Exactly solvable pieces for the spin-1 Heisenberg model on the J₁–J₂–J₃ square lattice, J = (1, 1/2, 1/2)

Spins 1 sit on the infinite J₁–J₂–J₃ square lattice. Its 2D cell has one site (A), and A(1,0) is A shifted by (1,0) cells. Each cell's six bonds form three symmetry classes:
class 1, J₁ = 1: A–A(1,0), A–A(0,1) (first neighbours, making a connected net)
class 2, J₂ = 1/2: A–A(1,1), A–A(1,−1) (second neighbours, making separate nets)
class 3, J₃ = 1/2: A–A(2,0), A–A(0,2) (third neighbours, making separate nets)
H = Σ J Sᵢ·Sⱼ counts each bond once, with ħ = 1. Bound the ground-state energy per site, e.

Decimal bounds are rounded outwards (lower ones down, upper ones up). Gaps and percentages come from the printed numbers.

Let cₖ be the mean of ⟨S·S⟩ over class k. The classes have 2, 2 and 2 bonds per site, so e = 2c₁ + c₂ + c₃. An operator inequality on a small piece, averaged over its symmetry copies, constrains c₁, c₂ and c₃ in any state. Minimizing e under such constraints gives a lower bound. A piece's sites are numbered as listed, and a sum of spins shares its letter with its quantum number.

Single bonds allow −2 ≤ c₁, c₂, c₃ ≤ 1, so e ≥ −8, with the optimum c = (−2, −2, −2).

Stars.
(a) On the eight-arm star {A, A(1,0), A(−1,0), A(0,1), A(0,−1), A(2,0), A(−2,0), A(0,2), A(0,−2)}, K = S₂+…+S₉ and T = S₁+K give S₁·K = (1/2)T(T+1) − (1/2)K(K+1) − 1, with minimum −9 at (K, T) = (8, 7) (next −8 at (7, 6), then −7 at (6, 5)). Its bonds 1–2, 1–3, 1–4, 1–5 (class 1) and 1–6, 1–7, 1–8, 1–9 (class 3) give 4c₁ + 4c₃ ≥ −9, which the last optimum's −16 violates.
(b) The eight-arm star {A, A(1,0), A(−1,0), A(0,1), A(0,−1), A(1,1), A(1,−1), A(−1,1), A(−1,−1)} has the levels of (a). Its bonds 1–2, 1–3, 1–4, 1–5 (class 1) and 1–6, 1–7, 1–8, 1–9 (class 2) give 4c₁ + 4c₂ ≥ −9, which the last optimum's −16 violates.
By (a) and (b), e = (1/4)(4c₁ + 4c₃) + (1/4)(4c₁ + 4c₂) ≥ −9/4 − 9/4 = −9/2, now at c = (−5/4, −1, −1).

Simplices.
(c) On the triangle {A, A(1,0), A(−1,0)}, T = S₁+S₂+S₃ gives S₁·S₂ + S₁·S₃ + S₂·S₃ = (1/2)T(T+1) − 3, with minimum −3 at T = 0 (next −2 at 1, then 0 at 2). Its bonds 1–2, 1–3 (class 1) and 2–3 (class 3) give 2c₁ + c₃ ≥ −3, which the last optimum's −7/2 violates.
(d) On the 5-site simplex {A, A(1,0), A(−1,0), A(0,1), A(0,−1)}, T = S₁+…+S₅ gives (the sum of all pairs' products among S₁, S₂, S₃, S₄, S₅) = (1/2)T(T+1) − 5, with minimum −5 at T = 0 (next −4 at 1, then −2 at 2). Its bonds 1–2, 1–3, 1–4, 1–5 (class 1), 2–4, 2–5, 3–4, 3–5 (class 2) and 2–3, 4–5 (class 3) give 4c₁ + 4c₂ + 2c₃ ≥ −5, which the last optimum's −11 violates.
By (c) and (d), e = (1/2)(2c₁ + c₃) + (1/4)(4c₁ + 4c₂ + 2c₃) ≥ −3/2 − 5/4 = −11/4, now at c = (−9/8, 1/4, −3/4).

Complete multipartite pieces gain nothing, as c = (−1, 1/4, −1) has the same energy and satisfies the earlier ones and all 18 inequalities kept for these pieces, which aren't listed here.

Pieces with weighted inner bonds.
(e) On the 6-site piece {A, A(1,0), A(2,0), A(−1,0), A(0,1), A(0,−1)}, K = S₁+S₂, L = S₄+S₅+S₆, M = S₃+L and T = K+M give 2K·M + 2(S₄·S₅ + S₄·S₆ + S₅·S₆) + 3S₁·S₂ = T(T+1) − M(M+1) + L(L+1) + (1/2)K(K+1) − 12, with minimum −13 at (K, L, M, T) = (1, 0, 1, 0), (1, 1, 2, 1), (2, 1, 2, 0) and (2, 2, 3, 1) (next −12 at (0, 0, 1, 1)). Its five class-1, four class-2 and three class-3 bonds, counted with their weights, give 11c₁ + 8c₂ + 6c₃ ≥ −13, which the last optimum's −15 violates.
(f) On the 6-site piece {A, A(1,0), A(2,0), A(−1,0), A(0,1), A(0,−1)}, K = S₁+S₂, L = S₄+S₅+S₆, M = S₃+L and T = K+M give 6K·M + 4(S₄·S₅ + S₄·S₆ + S₅·S₆) + 11S₁·S₂ = 3T(T+1) − 3M(M+1) + 2L(L+1) + (5/2)K(K+1) − 34, with minimum −37 at (K, L, M, T) = (1, 1, 2, 1), (2, 2, 3, 1) and (2, 3, 4, 2) (next −35 at (1, 0, 1, 0) and (1, 2, 3, 2)). Its five class-1, four class-2 and three class-3 bonds, counted with their weights, give 35c₁ + 20c₂ + 16c₃ ≥ −37, which the last optimum's −46 violates.
(g) On the four-triangle windmill {A, A(1,0), A(2,0), A(−1,0), A(−2,0), A(0,1), A(0,2), A(0,−1), A(0,−2)}, K = S₂+S₃, L = S₄+S₅, M = S₆+S₇, N = S₈+S₉, P = K+L+M+N and T = S₁+P give 2S₁·P + S₈·S₉ + S₆·S₇ + S₄·S₅ + S₂·S₃ = T(T+1) − P(P+1) + (1/2)N(N+1) + (1/2)M(M+1) + (1/2)L(L+1) + (1/2)K(K+1) − 10, with minimum −14 at (K, L, M, N, P, T) = (1, 1, 1, 1, 4, 3), (1, 1, 1, 2, 5, 4), (1, 1, 2, 2, 6, 5), (1, 2, 2, 2, 7, 6) and (2, 2, 2, 2, 8, 7) (next −13), up to swapping like groups of sites. Its eight class-1 and four class-3 bonds, counted with their weights, give 12c₁ + 8c₃ ≥ −14, which the last optimum's −20 violates.
By (e), (f) and (g), e = (1/48)(11c₁ + 8c₂ + 6c₃) + (1/24)(35c₁ + 20c₂ + 16c₃) + (5/192)(12c₁ + 8c₃) ≥ −13/48 − 37/24 − 35/96 = −209/96, now at c = (−11/24, −19/96, −17/16).

Trial states give upper bounds.
Point the spins in a plane, and turn them by 110° and 110° per cell along the two axes. Then c₁ = cos 110°, c₂ = (1/2)cos 0° + (1/2)cos 140° and c₃ = cos 140°, so e ≤ −1.3331.
Or isolate the tetrahedron {A, A(1,1), A(1,0), A(0,1)}, repeated by (2,0) and (0,2). Rotation-averaged ground states make all other bonds vanish. On {A, A(1,1), A(1,0), A(0,1)}, K = S₁+S₂, L = S₃+S₄ and T = K+L give K·L + (1/2)S₃·S₄ + (1/2)S₁·S₂ = (1/2)T(T+1) − (1/4)L(L+1) − (1/4)K(K+1) − 2, with minimum −5 at (K, L, T) = (2, 2, 0). So e ≤ (−5)/4 = −5/4 = −1.25.

Each row keeps the pieces above it, except in the last column. Gaps run from the exact fractions above to the −1.3331 of the coplanar state, relative to its magnitude.
pieces added | inequalities kept for these pieces (the strongest for each left side) | e ≥ | gap | e ≥ from these and single bonds
single bonds | 6 | −8.0000 | 500% | −8.0000
stars | 22 | −4.5000 | 238% | −4.5000
simplices | 5 | −2.7500 | 106% | −2.7500
complete multipartite pieces | 18 | −2.7500 | 106% | −3.0715
pieces with weighted inner bonds | 757 | −2.1771 | 63% | −2.1771
The last column also rests on:
  4c₃ ≥ −6, from equal weights on the square {A, A(2,2), A(2,0), A(0,2)} (opposite corners first)
  7c₁ + 4c₂ + 2c₃ ≥ −8, from equal weights on the complete multipartite graph of 1 + 1 + 2 + 2 sites {A, A(0,1), A(1,0), A(−1,1), A(−1,0), A(1,1)}
  for complete multipartite pieces, e = (1/7)(−c₂) + (3/28)(4c₃) + (2/7)(7c₁ + 4c₂ + 2c₃) ≥ −1/7 − 9/14 − 16/7 = −43/14
Of the inequalities kept in all rows together, 793 aren't printed above, as no bound in the table needs them.

So −2.1771 ≤ e ≤ −1.3331. The coplanar state, with c ≈ (−0.34202, 0.11698, −0.76604), leaves slack 5.5774 in (e), 15.1123 in (f) and 3.7674 in (g). Multiplied by 1/48, 1/24 and 5/192, that is 13.8%, 74.6% and 11.6% of the gap of 0.8440. With e ≤ −1.3331, single bonds and the lettered inequalities force −1.834 ≤ c₁ ≤ 0.917; c₂ ≥ −1.167.